Can H₇⁶⁺ as a centred hexagon hold together at any size?

Nucleus 1 (charge 1) is at (0,0,0); nuclei 2–7 (charge 1) are at height z = 0, a from the z axis, at azimuths 0°, 60°, …, 300°. They are held fixed. An electron in ℝ³, at distances r₁, …, r₇ from them, has H = −½Δ − 1/r₁ − … − 1/r₇ in atomic units. Does its ground energy E(a), plus the nuclear repulsion, ever fall below hydrogen's −0.5? If the charges are multiplied by t, below which t* does some size fall under the scaled atom's −0.5t²?

Bounds are rounded outwards (lower ones down, upper ones up), with coefficients of −1/a² rounded up and sizes after "up to" rounded down. The gap comes from the printed bounds.

The point group D₆h makes the sites within {2–7} equivalent. The repulsion is u/a with u = 12/1 + 6/1.73 + 3/2, which with exact distances is between 16.9 and 17.0. So H₇⁶⁺ can be bound only where B = a(−0.5 − E) exceeds u.

Large a. For any vector field F, ‖∇ψ + Fψ‖² ≥ 0 shows that E is above the least value of W = potential + ½div F − ½F². Take F radial, of size Z(1 − r²/(0.5a)²), within 0.5a of each nucleus Z, and zero elsewhere. There the other charges Z′, at distances xa, attract by at most Φ/a + Gr/a², with Φ = Σ Z′/x and G = Σ Z′/(x(x − 0.5)). So W ≥ −Z²/2 − Φ/a − Gr/a² + (Z²r²/2 − 2Zr)/(0.5a)². Minimizing over r leaves −Z²/2 − Φ/a − (2 + 0.25G/Z)²/(0.5a²). Outside, W is harmonic, and it jumps up on leaving a sphere, so it is no lower. With exact distances and Φ and G rounded up, E is above the least of these:
site 1: Φ = 6/1 ≈ 6 and G = 6/(1×0.5) ≈ 12, giving −0.5 − 6/a − 50/a²;
site 2: Φ = 3/1 + 2/1.73 + 1/2 ≈ 4.66 and G = 3/(1×0.5) + 2/(1.73×1.23) + 1/(2×1.5) ≈ 7.28, giving −0.5 − 4.66/a − 29.2/a².

Small a. E rises with a (Lieb–Simon) from the united atom's −24.5, so B ≤ u up to a = 16.9/24 ≥ 0.7. Birman–Schwinger floors carry that on. They keep 3 shells of Sturmians a site, and overstate the attraction by giving all later shells the next one's strength, 1/4:
E(0.7) ≥ −7.78 covers a ≤ 16.9/7.28, so up to 2.3.
E(2.3) ≥ −3.49 covers a ≤ 16.9/2.99, so up to 5.6.
From 5.6 on, the large-a formula gives B ≤ 15.0 ≤ 16.9. So no size of this H₇⁶⁺ is bound. With 1 and 2 shells the steps only get to 2.2 and 4.2. It takes 2 steps with 3 shells (30 ms) and 2 steps with 4 shells (30 ms).

Charges times t, at size a/t, have t² times the energy and t³ times the repulsion, so t* = sup B/u. (Below it the cluster beats one atom and bare nuclei, though it may still break up in other ways.) The floors below use 20 shells, or where starred Neumann bracketing with a sphere around each nucleus. Between rows E rises, and a²E lies above its chord, being a minimum of functions linear in a. That gives a ceiling on B throughout the stretch from the row before. The last column, from Gaussians, is uncertified.
a | E ≥ | B ≤ | B ≤, throughout | B ≈
0.5 | −9.652 | 4.58 | 4.83 | 4.57
1 | −5.989 | 5.49 | 5.49 | 5.49
1.5 | −4.397 | 5.85 | 5.85 | 5.84
2 | −3.501 | 6.01 | 6.01 | 6.00
2.5 | −2.927 | 6.07 | 6.07 | 6.06
3 | −2.528 | 6.09 | 6.09 | 6.08
4 | −2.017 | 6.07 | 6.12 | 6.06
5 | −1.709 | 6.05 | 6.09 | 6.03
6 | −1.506 | 6.04 | 6.07 | 6.01
8 | −1.259 | 6.08 | 6.13 | 6.00
10 | −1.114 | 6.14 | 6.17 | 6.00
12 | −1.022 | 6.27 | 6.28 | 6.00
15 | −0.9348 | 6.53 | 6.53 | 6.00
20 | −0.8631 | 7.27 | 7.27 | 6.00
25 | −0.8071* | 7.68 | 7.70 | 6.00
30 | −0.7471* | 7.42 | 7.70 | 6.00
Beyond 30, the large-a formula gives B ≤ 7.67. At a = 3 a Sturmian trial function has E ≤ −2.525, so B reaches 6.07. The ceiling 7.7 comes from 25 ≤ a ≤ 30, where B is really about 6.00, so most of the slack there is in the floors. So 6.07/17 ≤ t* ≤ 7.7/16.9, or t* is in [0.357, 0.456], a gap of 28% of the lower end.